Rotational levels of ⁶⁹Ga¹²⁷I up to J = 80

For the ¹Σ⁺ state of ⁶⁹Ga¹²⁷I, let ρ = r/(2.587 Å) > 0 be the scaled bond length and z = 1 − 1/ρ. At rotational quantum number J, in cm⁻¹,

H_J = 0.05639(−d²/dρ² + J(J + 1)/ρ²) + V, V = 217600z² − 243000z³ − 132000z⁴ − 1266000z⁵ + 15000000z⁶.

The constant B = 0.05639 belongs to the reduced mass 44.666 u. V was fitted to CCSD(T)/def2-TZVPP energies from 2.38 to 2.96 Å (rms error 0.8 cm⁻¹ about its unrounded minimum) and made to keep a single well outside that range; the rounded numbers define H_J.

Bound the lowest eigenvalue E(J) for J ≤ 80, and the rotational constant B₀ = 0.05639⟨1/ρ²⟩ of the J = 0 state. All claims are about this model, not about experiment.

Bounds, including the coefficients of linear ones, the range of B₀'s percentage change and any figure marked "at least", are rounded outwards (lower ones down, upper ones up). Gaps and percentages come from the printed numbers.

By Sturm's theorem V ≥ 177490z² for all z < 1. The right side is Kratzer's potential, 177490/ρ² − 354980/ρ + 177490. Its 1/ρ² term joins the centrifugal one, leaving a Coulomb problem at any J. With g = 177490/0.05639 = 3147543.89 and n = ½ + √(g + (J + ½)²),

E(J) ≥ 177490·(1 − g/n²).

At J = 0, n = 1774.631940 and E ≥ 100.0; at J = 80, n = 1776.457246 and E ≥ 464.3. The curve 178000(z − 0.0003)² − 1, also under V and with its own g = 3156588.05, gives a lower bound β on the next level when n is raised by 1.

Trial functions ρ^p exp(−bρ) have rational moments. For J = 0 take p = 1961.84 and b = 1960, so that (3923.68 − k)⟨zᵏ⁺¹⟩ = (3.68 − 2k)⟨zᵏ⟩ + k⟨zᵏ⁻¹⟩ and ⟨z⟩ = 0.000938, ⟨z²⟩ = 0.000255329, ⟨z³⟩ = 4.575×10⁻⁷, ⟨z⁴⟩ = 1.95×10⁻⁷, ⟨z⁵⟩ = 2.52×10⁻¹⁰ and ⟨z⁶⟩ = 2.49×10⁻¹⁰. The kinetic energy is 0.05639·1960²/3922.68 = 55.2244 and ⟨V⟩ = 55.5597 − 0.1112 − 0.0258 − 0.0003 + 0.0037. The sum ε, rounded up below, is an upper bound, and with the variance σ² Temple's lower bound is ε − σ²/(β − ε).

J | Kratzer's bound | p | b | ε | σ² | β | Temple's bound
0 | 100.0 | 1961.84 | 1960 | 110.651 | 6.07 | 299 | 110.618
20 | 123.6 | 1962.06 | 1960 | 134.294 | 6.05 | 322.6 | 134.261
40 | 192.3 | 1962.7 | 1960 | 202.941 | 6.01 | 391.1 | 202.908
60 | 305.9 | 1960.7 | 1957 | 316.508 | 6.03 | 504.5 | 316.475
80 | 464.3 | 1959.1 | 1954 | 474.851 | 6.04 | 662.5 | 474.818

At J = 80 the gap between the bounds, relative to the rotational energy 364.2, is 2.9% with Kratzer's curve (200 ms) and 0.0091% with Temple's (70 ms, given β). Mixing in the powers ρ^(p−2) to ρ^(p+2) gives [474.841606, 474.841614], or 2.2×10⁻⁶% (6 ms, given β, p and b), and with ρ^(p−4) to ρ^(p+4) the gap is 2.7×10⁻⁷% (6 ms). Those nine functions give 110.641541 ≤ E(0) ≤ 110.641542, 134.284328 ≤ E(20) ≤ 134.284329, 202.931737 ≤ E(40) ≤ 202.931738, 316.498117 ≤ E(60) ≤ 316.498118 and 474.841611 ≤ E(80) ≤ 474.841612.

H_J is linear in λ = J(J + 1), so E is a minimum of linear functions and concave in λ. It lies above the chord from λ = 0 to 6480, and below the line given by the J = 0 trial function, whose ⟨1/ρ²⟩ is 3920²/(3923.68·3922.68). For all 81 values of J at once,

110.641 + 0.0562037λ ≤ E(J) ≤ 110.651 + 0.0562987λ.

At J = 40 (λ = 1640) this reads 202.815068 ≤ E ≤ 202.980868. The chord loses 0.12 there, against 11 for Kratzer's curve.

B₀ is the slope at λ = 0, so it lies between the slopes of the chords on either side. The operator is just as well defined for the unphysical λ = ±¼. Thirteen functions give E ≥ 110.62746661990 at λ = −¼, E ≤ 110.64154124404 at 0 and E ≥ 110.65561586634 at ¼, so 0.0562984892 ≤ B₀ ≤ 0.0562984966. Zero-point motion thus changes the rotational constant of ⁶⁹Ga¹²⁷I by −0.1623% to −0.1622%. Dunham's first-order estimate, with ω = 2√(0.05639·217600) and a₁ = −243000/217600 − 2, is B + 3B²(1 + a₁)/ω = 0.056298856, too high by at least 3.5×10⁻⁷.

Concavity also makes the rigid rotor E(0) + B₀λ an upper bound. Its certified excess, beside the usual centrifugal estimate (0.05639²/217600)λ², is:

J | excess | estimate
20 | [0.0025774, 0.0025826] | 0.00257777
40 | [0.039325, 0.039340] | 0.0393037
60 | [0.195893, 0.195923] | 0.195753
80 | [0.614139, 0.614189] | 0.613614

At J = 80 the estimate is too low by at least 0.00052.

Gaps and ratios use the printed bounds unless stated. Intermediate decimals and uncertified values are each rounded from full precision.